A separable force with a repulsive part

(a) An s wave u(r), with u(0) = 0, has the energy ∫u′² − g(∫Au)² + h(∫Bu)², where A = e^(−2r), B = e^(−3r), g = 36 and h = 24. Enclose its lowest energy E₀.
(b) As in (a), with g = 60.

Bounds are rounded outwards (lower ones down, upper ones up), and the test's values are rounded towards 1. Gaps and percentages come from the rounded numbers as printed.

(a) Dropping both positive terms, E₀ ≥ −g∫A² = −36(1/4) = −9. To keep the kinetic energy, let [·, ·] be the form of the inverse of κ² − d²/dr², so that [e^(−ar), e^(−br)] = 1/((a + b)(a + κ)(b + κ)). By Cauchy–Schwarz, E₀ ≥ −κ² exactly when g([A, A] − [A, B]²/(1/h + [B, B])) ≤ 1.

Without the repulsion, κ = 9/8 passes, as g[A, A] = 36(16/625) = 576/625 ≤ 1. So E₀ ≥ −81/64.

At κ = 2/3, [A, A] = 9/256, [A, B] = 9/440 and [B, B] = 3/242. The test gives 36(9/256 − (9/440)²/(157/2904)) ≤ 0.988, so E₀ ≥ −4/9.

At κ = 3/5, [A, A] = 25/676, [A, B] = 5/234 and [B, B] = 25/1944. The test gives 36(25/676 − (5/234)²/(53/972)) ≥ 1.029, so E₀ < −9/25.

So −0.445 ≤ E₀ ≤ −0.360, a gap of 20% of the binding energy. Numerically (uncertified) E₀ ≈ −0.4174. On the same scale the lower bounds −9.000, −1.266 and −0.445 miss it by 2056%, 203% and 6.6%, and the upper by 14%.

(b) Dropping both positive terms, E₀ ≥ −g∫A² = −60(1/4) = −15.

Without the repulsion, κ = 2 passes, as g[A, A] = 60(1/64) = 15/16 ≤ 1. So E₀ ≥ −4.

At κ = 5/3, [A, A] = 9/484, [A, B] = 9/770 and [B, B] = 3/392. The test gives 60(9/484 − (9/770)²/(29/588)) ≤ 0.95, so E₀ ≥ −25/9.

At κ = 3/2, [A, A] = 1/49, [A, B] = 4/315 and [B, B] = 2/243. The test gives 60(1/49 − (4/315)²/(97/1944)) ≥ 1.03, so E₀ < −9/4.

So −2.78 ≤ E₀ ≤ −2.25, a gap of 22% of the binding energy. Numerically (uncertified) E₀ ≈ −2.435. On the same scale the lower bounds −15.00, −4.00 and −2.78 miss it by 516%, 64% and 14%, and the upper by 7.6%.